Two unequal rooms joined by one door

The hard box 0 < x < 8, 0 < y < 3 has a thin hard wall at x = 6, open for 0 < y < 2. Bound the lowest levels of the continuum −∇².

Bounds, including those on the lowest level's shift, are rounded outwards (lower ones down, upper ones up). Gaps, percentages and the shift come from the printed numbers.

Without the wall, the first levels are 73π²/576 = 1.251 and 25π²/144 = 1.713. With the door shut, the first is 5π²/36 = 1.370778. At energy E, the mode sin qy with q = mπ/3 has κ = √(q² − E), and with unit value at the wall and zero at both ends, its slope drops there by D = κ(coth 6κ + coth 2κ).

Weinstein's method lowers the levels by relaxing ψ = 0 on the wall to the single condition ∫gψ dy = 0. Take g = 6 on (2, 2.25) and 1 on (2.25, 3), so that G = ∫g sin qy dy = [6 cos(2q) − 5 cos(9q/4) − cos(3q)]/q. At E = 1.32:

m | κ | D | G | G²/D ≤
1 | 0.47263i | −1.1556 | 1.4663 | −1.860
2 | 1.751 | 3.505 | −1.910 | 1.041
3 | 2.924 | 5.848 | 1.1028 | 0.208
4 | 4.028 | 8.056 | 0.239 | 0.008
5 | 5.108 | 10.22 | −1.057 | 0.110
6 | 6.177 | 12.35 | 0.796 | 0.052
7 | 7.240 | 14.48 | 0.209 | 0.004
8 | 8.298 | 16.60 | −1.074 | 0.070
9 | 9.354 | 18.71 | 1.118 | 0.067
10 | 10.41 | 20.82 | −0.382 | 0.008

The later terms add at most 0.084, for a total of at most −0.208. A negative total means that the constraint removes the one level below E, so λ₁ ≥ 1.32. From above, let ψ solve −∇²ψ = Eψ in each room. Across the door it is piecewise linear, with 0 at the ends and 1 at 1 and 1 at 1.5. Its transform is F = [sin(q) + 2 sin(3q/2) − 2 sin(2q)]/q². At E = 1.34:

m | κ | D | F | F²D ≤
1 | 0.493333i | −2.361 | 1.034 | −2.524
2 | 1.7454 | 3.494 | 0.5923 | 1.226
3 | 2.9205 | 5.841 | −0.2026 | 0.240
4 | 4.0257 | 8.051 | −0.148 | 0.177
5 | 5.106 | 10.21 | 0.1045 | 0.112
7 | 7.238 | 14.48 | −0.0533 | 0.042
8 | 8.297 | 16.59 | 0.037 | 0.023
9 | 9.353 | 18.71 | 0.023 | 0.010
10 | 10.41 | 20.82 | −0.024 | 0.012
11 | 11.46 | 22.92 | −0.009 | 0.002

The modes that the table skips have F = 0. The later terms add at most 0.026, for a total of at most −0.654. This has the sign of ∫|∇ψ|² − Eψ², so λ₁ ≤ 1.34. With several functions of each kind the sums become matrices, whose negative eigenvalues count the levels. The first row below starts afresh, with a constant g on each piece of wall and a single hat function in each door, and later rows subdivide these, most finely near the wall's tips. Levels that the first row already fixes to within 0.05% are left out.

functions g, ψ | λ₁ | λ₂ | λ₃ | λ₅ | λ₁'s gap/shift | time
1, 1 | 1.313 to 1.340 | 1.89 to 2.03 | 2.59 to 2.75 | 4.629 to 4.642 | 61% | 70 ms
3, 3 | 1.3240 to 1.3296 | 1.943 to 1.972 | 2.639 to 2.674 | 4.631 to 4.639 | 13% | 80 ms
6, 6 | 1.3259 to 1.3273 | 1.952 to 1.960 | 2.649 to 2.658 | 4.631 to 4.633 | 3.2% | 0.1 s
13, 13 | 1.32646 to 1.32660 | 1.955 to 1.956 | 2.652 to 2.654 | 4.631 to 4.632 | 0.32% | 0.2 s

The shift of λ₁ from the shut room is 0.04417 to 0.04432, and the table divides by the first. That is 37% of what removing the wall would give, with 67% of it open.